The scattering length of the potential r e^(−r) + 12r e^(−4r) in the s wave, bounded by its Born series

In the continuum in three dimensions, H = −∇² + g v(r) (ħ = 1, mass ½), with v(r) = r e^(−r) + 12r e^(−4r). At zero energy and ℓ = 0 the radial function R approaches 1 − a/r. How tightly do N Born terms confine a at g = 1 and g = −0.56, and what changes with v multiplied by e^(−r)?

Bounds are rounded outwards (lower ones down, upper ones up), as is the limit on the eigenvalues x, but coefficients in formulas go to the nearest. Percentages, except shares of μ, come from the printed numbers.

Expand r R = Σ(−g)ⁿfₙ from the free solution f₀ = r. Later orders are bounded and solve −fₙ₊₁″ = v fₙ with fₙ₊₁(0) = 0. Then a = m₀g − m₁g² + m₂g³ − …, with mₙ = fₙ₊₁(∞).

v f₀ = r²e^(−r) + 12r²e^(−4r)
f₁ = 201/32 − (6 + 4r + r²)e^(−r) − (9/32 + 3r/4 + 3r²/4)e^(−4r)
m₀ = 201/32 = 6.28125
v f₁ = 201r e^(−r)/32 − (6r + 4r² + r³)e^(−2r) + 603r e^(−4r)/8 − (2313r/32 + 195r²/4 + 51r³/4)e^(−5r) − (27r/8 + 9r² + 9r³)e^(−8r)
f₂ = 120481149/12800000 − (201/16 + 201r/32)e^(−r) + (15/4 + 37r/8 + 7r²/4 + r³/4)e^(−2r) − (603/256 + 603r/128)e^(−4r) + (86121/50000 + 96369r/20000 + 1281r²/500 + 51r³/100)e^(−5r) + (135/4096 + 333r/2048 + 63r²/256 + 9r³/64)e^(−8r)
m₁ ≈ 9.412590
m₂ ≈ 15.20026, m₃ ≈ 24.81124, m₄ ≈ 40.57563, m₅ ≈ 66.37983, m₆ ≈ 108.6017

These are moments of a positive measure μ on the eigenvalues x of the Birman–Schwinger kernel K = √v (−∇²)⁻¹ √v, and a = ∫ g dμ/(1 + gx). Here Tr K = 19/8 = 2.375 and Tr K² = 1794753/640000 ≈ 2.8043, which exceeds each x², so 0 < x < 1/0.59. For g > −0.59, Jensen's inequality for dμ shows that (201g/32)/(1 + 1.49852g) is below a for repulsion and above it for attraction. For x dμ it gives a ≤ 201g/32 − 9.41259g²/(1 + 1.61489g). For (1 − 0.59x)dμ, whose mean is (m₁ − 0.59m₂)/(m₀ − 0.59m₁) ≈ 0.610641, it gives a ≥ 1.13772g/(1 + 0.610641g) + 5.14353g/(1 + 100g/59). With m₀m₂ − m₁² ≈ 6.8798, m₀m₃ − m₁m₂ ≈ 12.772 and m₁m₃ − m₂² ≈ 2.4902, the two-point Gauss rule sharpens the first formula to (201g/32 + 2.24809g²)/(1 + 1.85643g + 0.361954g²). Decimals are shown rounded, while these formulas, the Born sums and the bounds use unrounded ones. The tables use such rules for N moments, fixing nodes at the ends of the range as needed (Radau, Lobatto), and gaps are relative to a as found by direct integration.

At g = 1 the series diverges, its radius being below m₀/m₁ ≈ 0.6673:
N | Born sum | lower | upper | gap
1 | 6.281 | 2.33 | 6.29 | 149%
2 | −3.131 | 2.51 | 2.79 | 11%
3 | 12.07 | 2.614 | 2.682 | 2.6%
4 | −12.74 | 2.6501 | 2.666 | 0.60%
5 | 27.83 | 2.65082 | 2.65178 | 0.036%
6 | −38.55 | 2.6516408 | 2.651719 | 0.0029%
Direct integration (uncertified) gives 2.6516450, so the upper bound has 90% of the slack at N = 4.

At g = −0.56 the sector has no bound state, since 0.56 < 0.59:
N | Born sum | lower | upper | gap
1 | −3.518 | −69.2 | −3.5 | 172%
2 | −6.469 | −61.6 | −21.8 | 104%
3 | −9.139 | −57.7 | −34.3 | 61%
4 | −11.58 | −52.7 | −38.05 | 38%
5 | −13.81 | −41.0 | −38.234 | 7.2%
6 | −15.86 | −38.44 | −38.24577 | 0.51%
7 | −17.74 | −38.2505 | −38.2460176 | 0.012%
Direct integration (uncertified) gives −38.2460247, so the four-term sum misses by 70% and the Gauss rule by 0.51%.

With v multiplied by e^(−r):
v f₀ = r²e^(−2r) + 12r²e^(−5r)
f₁ = 2451/5000 − (3/8 + r/2 + r²/4)e^(−2r) − (72/625 + 48r/125 + 12r²/25)e^(−5r)
m₀ = 2451/5000 = 0.4902
m₁ ≈ 0.1326260, m₂ ≈ 0.03963760, m₃ ≈ 0.01203034
Now Tr K = 221/500 = 0.442 and Tr K² ≈ 0.097275, so 0 < x < 1/3.2. For g > −3.2, 0.0915606g/(1 + 0.0879332g) + 0.398639g/(1 + 5g/16) ≤ a ≤ 2451g/5000 − 0.132626g²/(1 + 0.298867g). At g = 1 that is 0.38788 ≤ a ≤ 0.38810, around the integrated 0.3879881, a gap of 0.057% instead of 2.6%. The Gauss rule (2451g/5000 + 0.0378937g²)/(1 + 0.347858g + 0.0132545g²) gives a ≥ 0.3879869. Numerically, the largest x is 1/3.283 instead of 1/0.6112, and its share of μ 87% instead of 90%.